A lower bound worked in full for H₂CNSH with C–H2 at 1.6 Å, (4e, 4o)

The model geometry is planar Cs, with these bond lengths in Å: C–N 1.27; N–S 1.70; C–H1 1.10; C–H2 1.09; S–H3 1.34. Angles: S–N–C 118°, H1–C–N 125°, H2–C–N 117°, H3–S–N 95°. Dihedrals: S–N–C–H1 0°, H3–S–N–C 180°. From there C–H2 is set to 1.6 Å, the pieces moving rigidly. H is the Coulomb Hamiltonian of 4 electrons in the 4 natural orbitals of a ¹A′ CASSCF/cc-pVDZ solution, with 14 inner orbitals (12 a′, 2 a″) kept full.

Orbitals (Cs labels; main atomic weights):
1 (a′): σ(C–H2); H2 1s 48%, C 2p 38%
2 (a″): π(C–N); N 2p 52%, C 2p 46%
3 (a″): π*(C–N); C 2p 54%, N 2p 44%
4 (a′): σ*(C–H2); H2 1s 51%, C 2p 31%

With E_pq = Σ_σ a†_pσ a_qσ, and leaving out the constant energy of the nuclei and inner orbitals, H = Σ h_pq E_pq + ½ Σ (pq|rs)(E_pq E_rs − δ_qr E_ps). The integrals below, rounded to whole millihartrees (mEh), define this finite model, whose lower bounds say nothing about the continuum. Those not related to them by permutation symmetry are zero.
h₁₁ = −1689, h₂₂ = −1598, h₃₃ = −1318, h₄₄ = −1329, h₁₄ = −174, h₂₃ = 107
(11|11) = 546, (22|22) = 500, (33|33) = 534, (44|44) = 577, (11|22) = 328, (11|33) = 353, (11|44) = 544, (22|33) = 504, (22|44) = 341, (33|44) = 372
(12|12) = 11, (13|13) = 18, (14|14) = 169, (23|23) = 157, (24|24) = 11, (34|34) = 20
(11|14) = 1, (11|23) = −79, (12|13) = −13, (12|24) = 10, (12|34) = −13, (13|24) = −12, (13|34) = 18, (14|22) = 91, (14|23) = −38, (14|33) = 107, (14|44) = 1, (22|23) = 33, (23|33) = 18, (23|44) = −87, (24|34) = −13

Enclose its lowest singlet energy E by a trial state and a certificate short enough to check.

Energy bounds are rounded outwards (lower ones down, upper ones up), and floors on eigenvalues and the certificate's constant are rounded down. Gaps come from the printed energies.

The determinant Φ with occupations |2200⟩ has E₀ = 2h₁₁ + 2h₂₂ + (11|11) + (22|22) + 4(11|22) − 2(12|12) = −4238. These orthogonal functions have its spin:
E₃₂²Φ/2, with coupling to Φ (23|23) = 157, lies −2h₂₂ + 2h₃₃ − (22|22) + (33|33) − 4(11|22) + 4(11|33) + 2(12|12) − 2(13|13) = 680 above it
E₄₁²Φ/2, with coupling to Φ (14|14) = 169, lies −2h₁₁ + 2h₄₄ − (11|11) + (44|44) − 4(11|22) + 4(22|44) + 2(12|12) − 2(24|24) = 803 above it
E₃₁²E₄₂²Φ/4, with coupling to Φ 0
E₃₂E₄₁Φ, with squared norm 4 and coupling to Φ −2(13|24) + 4(14|23) = −128
On Φ and these, H − E₀ has the lower triangle [0; 157, 680; 169, 0, 803; 0, 169, 157, 1503; −128, −126, −126, −128, 4168]. The coefficients 1, −0.22, −0.2, 0.04, 0.02 give E ≤ −4238 − 76.2704/1.0916 ≤ −4307.87. Full CI, which is numerically exact, gives E ≤ −4309.829, so the correlation energy E₀ − E is 71.829 mEh.

On 4 electrons, H is a sum over pairs of K = (h + h′)/3 + v, where h and h′ act on the pair's two electrons and v is their repulsion. A singlet has on average 3 singlet and 3 triplet pairs. Each costs at least K's lowest eigenvalue for its spin (the D condition). The normalized pair 11 has 2×(−1689)/3 + 546 = −580.0, and 12 has (−1689 − 1598)/3 + 328 ± 11. Here are K's blocks, as rounded lower triangles, each with a floor on its eigenvalues that was proved by exact elimination.
Singlet 11, 14, 22, 23, 33, 44: [−580.0; −80.6, −293.0; 11.0, 14.1, −565.3; −18.4, −25.0, 97.1, −311.0; 18.0, 25.5, 157.0, 75.9, −344.7; 169.0, −80.6, 11.0, −18.4, 20.0, −309.0] ≥ −667.6
Singlet 12, 13, 24, 34: [−756.7; −56.3, −631.3; 43.0, −51.0, −623.7; −50.0, 67.0, −64.3, −490.3] ≥ −783.0
Triplet 12, 13, 24, 34: [−778.7; −30.3, −667.3; −23.0, 25.0, −645.7; 26.0, −31.0, −38.3, −530.3] ≥ −789.2
Triplet 14, 23: [−631.0; −1.0, −625.0] ≥ −631.2
So E ≥ −3×783.0 − 3×789.2 = −4716.6, a gap of 566% of the correlation energy.

Holes give the Q condition. The full shell has the Fock elements F₁₁ = −1689 + 546 + 2×328 − 11 + 2×353 − 18 + 2×544 − 169 = 1109, F₂₂ = −1598 + 500 + 2×328 − 11 + 2×504 − 157 + 2×341 − 11 = 1069, F₃₃ = −1318 + 534 + 2×353 − 18 + 2×504 − 157 + 2×372 − 20 = 1479, F₄₄ = −1329 + 577 + 2×544 − 169 + 2×341 − 11 + 2×372 − 20 = 1562, F₁₄ = 196 and F₂₃ = −148, and the energy tr(h + F) = −715. Its 4 holes have −F for h and the same repulsion, and form 3 singlet and 3 triplet pairs.
Singlet 11, 14, 22, 23, 33, 44: [−193.3; −91.0, −177.3; 11.0, 14.1, −212.7; −18.4, −25.0, 116.4, −188.3; 18.0, 25.5, 157.0, 95.2, −452.0; 169.0, −91.0, 11.0, −18.4, 20.0, −464.3] ≥ −558.2
Singlet 12, 13, 24, 34: [−387.0; −42.7, −491.7; 35.7, −51.0, −525.0; −50.0, 59.7, −50.7, −621.7] ≥ −655.6
Triplet 12, 13, 24, 34: [−409.0; −16.7, −527.7; −15.7, 25.0, −547.0; 26.0, −23.7, −24.7, −661.7] ≥ −670.9
Triplet 14, 23: [−515.3; −1.0, −502.3] ≥ −515.5
So E ≥ −715 − 3×655.6 − 3×670.9 = −4694.5, a gap of 536%.

Subtracting squares first does better. Let γ_pq = ⟨E_pq⟩ and Γ_pq,rs = Σ_στ ⟨a†_pσ a†_qτ a_sτ a_rσ⟩ = Γ_qp,sr = Γ_rs,pq in a real state, so that ⟨H⟩ = Σ h_pq γ_pq + ½ Σ (pr|qs) Γ_pq,rs. ‖B‖² is ⟨B†B⟩ summed over any spin components, P†_pq = a†_p↑a†_q↓ + a†_q↑a†_p↓ (one term if p = q), and σ_pq = a†_p σ a_q with Pauli's matrices.
s₁ = ‖P†₂₂ + 0.46P†₂₃ + 0.22P†₃₃‖² = 1.4716 − 1.2116γ₂₂ − 0.26γ₃₃ − 1.1224γ₂₃ + 0.5Γ₂₂,₂₂ + 0.2116Γ₂₃,₂₃ + 0.2116Γ₂₃,₃₂ + 0.0242Γ₃₃,₃₃ + 0.92Γ₂₂,₂₃ + 0.22Γ₂₂,₃₃ + 0.2024Γ₂₃,₃₃
s₂ = ‖P†₁₁ − 0.56P†₁₄ + 0.2P†₄₄‖² = 1.6672 − 1.3136γ₁₁ − 0.3536γ₄₄ + 1.344γ₁₄ + 0.5Γ₁₁,₁₁ + 0.3136Γ₁₄,₁₄ + 0.3136Γ₁₄,₄₁ + 0.02Γ₄₄,₄₄ − 1.12Γ₁₁,₁₄ + 0.2Γ₁₁,₄₄ − 0.224Γ₁₄,₄₄
s₃ = ‖E₂₃ − 0.93E₁₄ + 0.3E₃₂ − 0.26E₄₁‖² = 0.0676γ₁₁ + 0.09γ₂₂ + γ₃₃ + 0.8649γ₄₄ + 0.9325Γ₁₄,₄₁ + 1.09Γ₂₃,₃₂ + 0.4836Γ₁₁,₄₄ − 1.078Γ₁₂,₄₃ − 2.016Γ₁₃,₄₂ + 0.6Γ₂₂,₃₃
s₄ = ‖E₁₂ − 0.76E₄₃ − 0.62E₁₃‖² = γ₂₂ + 0.962γ₃₃ − 1.24γ₂₃ + Γ₁₂,₂₁ + 0.3844Γ₁₃,₃₁ + 0.5776Γ₃₄,₄₃ − 1.24Γ₁₂,₃₁ − 1.52Γ₁₃,₂₄ + 0.9424Γ₁₃,₃₄
s₅ = ‖P†₁₁ − 0.23P†₂₃ + 0.21P†₄₄ + 0.08P†₂₂‖² = 1.1563 − γ₁₁ − 0.0593γ₂₂ − 0.0529γ₃₃ − 0.0441γ₄₄ + 0.0368γ₂₃ + 0.5Γ₁₁,₁₁ + 0.0032Γ₂₂,₂₂ + 0.0529Γ₂₃,₂₃ + 0.0529Γ₂₃,₃₂ + 0.02205Γ₄₄,₄₄ + 0.08Γ₁₁,₂₂ − 0.46Γ₁₁,₂₃ + 0.21Γ₁₁,₄₄ − 0.0368Γ₂₂,₂₃ + 0.0168Γ₂₂,₄₄ − 0.0966Γ₂₃,₄₄
s₆ = ‖σ₁₄ − 0.31σ₂₃ − 0.22σ₄₁ + 0.12σ₃₂‖² = 0.1452γ₁₁ + 0.0432γ₂₂ + 0.2883γ₃₃ + 3γ₄₄ − 2.0968Γ₁₄,₁₄ − 1.0484Γ₁₄,₄₁ − 0.221Γ₂₃,₂₃ − 0.1105Γ₂₃,₃₂ + 1.32Γ₁₁,₄₄ − 0.7528Γ₁₂,₃₄ − 0.3764Γ₁₂,₄₃ + 1.3456Γ₁₃,₂₄ + 0.6728Γ₁₃,₄₂ + 0.2232Γ₂₂,₃₃
s₇ = ‖E₂₄ + 0.35E₂₁‖² = 0.1225γ₁₁ + γ₄₄ + 0.7γ₁₄ + 0.1225Γ₁₂,₂₁ + Γ₂₄,₄₂ + 0.7Γ₁₂,₂₄
s₈ = ‖E₁₄ + 0.93E₂₃ + 0.14E₄₁ + 0.13E₃₂‖² = 0.0196γ₁₁ + 0.0169γ₂₂ + 0.8649γ₃₃ + γ₄₄ + 1.0196Γ₁₄,₄₁ + 0.8818Γ₂₃,₃₂ + 0.28Γ₁₁,₄₄ + 0.5204Γ₁₂,₄₃ + 1.8964Γ₁₃,₄₂ + 0.2418Γ₂₂,₃₃
s₉ = ‖E₁₃ − 0.48E₄₃ + 0.26E₁₂‖² = 0.0676γ₂₂ + 1.2304γ₃₃ + 0.52γ₂₃ + 0.0676Γ₁₂,₂₁ + Γ₁₃,₃₁ + 0.2304Γ₃₄,₄₃ + 0.52Γ₁₂,₃₁ − 0.2496Γ₁₃,₂₄ − 0.96Γ₁₃,₃₄

In ⟨H⟩ − 204.2s₁ − 128s₂ − 74s₃ − 25.5s₄ − 70s₅ − 25s₆ − 24.2s₇ − 36s₈ − 17s₉, these coefficients change:
constant: −1.4716×204.2 − 1.6672×128 − 1.1563×70 ≥ −594.85
γ₁₁: −1689 + 1.3136×128 − 0.0676×74 + 70 − 0.1452×25 − 0.1225×24.2 − 0.0196×36 ≈ −1463.16
γ₂₂: −1598 + 1.2116×204.2 − 0.09×74 − 25.5 + 0.0593×70 − 0.0432×25 − 0.0169×36 − 0.0676×17 ≈ −1381.44
γ₃₃: −1318 + 0.26×204.2 − 74 − 0.962×25.5 + 0.0529×70 − 0.2883×25 − 0.8649×36 − 1.2304×17 ≈ −1419
γ₄₄: −1329 + 0.3536×128 − 0.8649×74 + 0.0441×70 − 3×25 − 24.2 − 36 ≈ −1479.85
γ₁₄: −348 − 1.344×128 − 0.7×24.2 ≈ −536.97
γ₂₃: 214 + 1.1224×204.2 + 1.24×25.5 − 0.0368×70 − 0.52×17 ≈ 463.4
Γ₁₁,₁₁: 273 − 0.5×128 − 0.5×70 = 174
Γ₁₂,₂₁: 11 − 25.5 − 0.1225×24.2 − 0.0676×17 ≈ −18.61
Γ₁₃,₃₁: 18 − 0.3844×25.5 − 17 ≈ −8.8
Γ₁₄,₁₄: 544 − 0.3136×128 + 2.0968×25 ≈ 556.28
Γ₁₄,₄₁: 169 − 0.3136×128 − 0.9325×74 + 1.0484×25 − 1.0196×36 ≈ 49.36
Γ₂₂,₂₂: 250 − 0.5×204.2 − 0.0032×70 ≈ 147.68
Γ₂₃,₂₃: 504 − 0.2116×204.2 − 0.0529×70 + 0.221×25 ≈ 462.61
Γ₂₃,₃₂: 157 − 0.2116×204.2 − 1.09×74 − 0.0529×70 + 0.1105×25 − 0.8818×36 ≈ 0.45
Γ₂₄,₄₂: 11 − 24.2 = −13.2
Γ₃₃,₃₃: 267 − 0.0242×204.2 ≈ 262.06
Γ₃₄,₄₃: 20 − 0.5776×25.5 − 0.2304×17 ≈ 1.35
Γ₄₄,₄₄: 288.5 − 0.02×128 − 0.02205×70 ≈ 284.4
Γ₁₁,₁₄: 2 + 1.12×128 = 145.36
Γ₁₁,₂₂: 11 − 0.08×70 = 5.4
Γ₁₁,₂₃: −26 + 0.46×70 = 6.2
Γ₁₁,₄₄: 169 − 0.2×128 − 0.4836×74 − 0.21×70 − 1.32×25 − 0.28×36 ≈ 49.83
Γ₁₂,₂₄: 20 − 0.7×24.2 = 3.06
Γ₁₂,₃₁: −26 + 1.24×25.5 − 0.52×17 = −3.22
Γ₁₂,₃₄: −24 + 0.7528×25 = −5.18
Γ₁₂,₄₃: −76 + 1.078×74 + 0.3764×25 − 0.5204×36 ≈ −5.55
Γ₁₃,₂₄: −26 + 1.52×25.5 − 1.3456×25 + 0.2496×17 ≈ −16.64
Γ₁₃,₃₄: 36 − 0.9424×25.5 + 0.96×17 ≈ 28.29
Γ₁₃,₄₂: −76 + 2.016×74 − 0.6728×25 − 1.8964×36 ≈ −11.91
Γ₁₄,₄₄: 2 + 0.224×128 ≈ 30.67
Γ₂₂,₂₃: 66 − 0.92×204.2 + 0.0368×70 ≈ −119.29
Γ₂₂,₃₃: 157 − 0.22×204.2 − 0.6×74 − 0.2232×25 − 0.2418×36 ≈ 53.39
Γ₂₂,₄₄: 11 − 0.0168×70 ≈ 9.82
Γ₂₃,₃₃: 36 − 0.2024×204.2 ≈ −5.33
Γ₂₃,₄₄: −26 + 0.0966×70 ≈ −19.24
Sharing each, unrounded, among its equal moments gives new integrals, and a new K.
Singlet 11, 14, 22, 23, 33, 44: [−627.44; −23.78, −375.37; 5.40, 14.14, −625.61; 4.38, −25.00, 24.87, −470.42; 18.00, 25.46, 53.39, 105.46, −421.88; 49.83, −104.88, 9.82, −13.60, 20.00, −417.78] ≥ −639.52
Singlet 12, 13, 24, 34: [−638.81; −3.38, −616.52; 3.03, −14.27, −625.96; −5.37, 31.65, −22.77, −592.93] ≥ −639.51
Triplet 12, 13, 24, 34: [−601.59; −0.16, −598.92; 0.03, −2.37, −599.56; 0.19, −3.36, 3.23, −595.64] ≥ −601.73
Triplet 14, 23: [−474.08; −1.00, −471.31] ≥ −474.41
So E ≥ −594.85 − 3×639.52 − 3×601.73 = −4318.60, a gap of 12%, and with the short trial state −4318.60 ≤ E ≤ −4307.87.

What each square buys, with the weights optimized afresh each time:
square | E ≥ with those up to it | E ≥ with all but it
s₁ | −4511 | −4452.9
s₂ | −4395.5 | −4407.6
s₃ | −4368.4 | −4372.8
s₄ | −4350.9 | −4348.9
s₅ | −4341.0 | −4342.9
s₆ | −4330.7 | −4336.2
s₇ | −4328.3 | −4329.2
s₈ | −4324.1 | −4326.3
s₉ | −4318.1 | −4324.1

A semidefinite program over all squares of aa, a†a† and a†a (DQG) certifies −4312.50 (a gap of 3.7%, in 0.03 s). Adding T1 and T2′, the sums of two squares of cubic operators whose three-electron terms cancel, gives −4309.886 (a gap of 0.079%, in 0.07 s).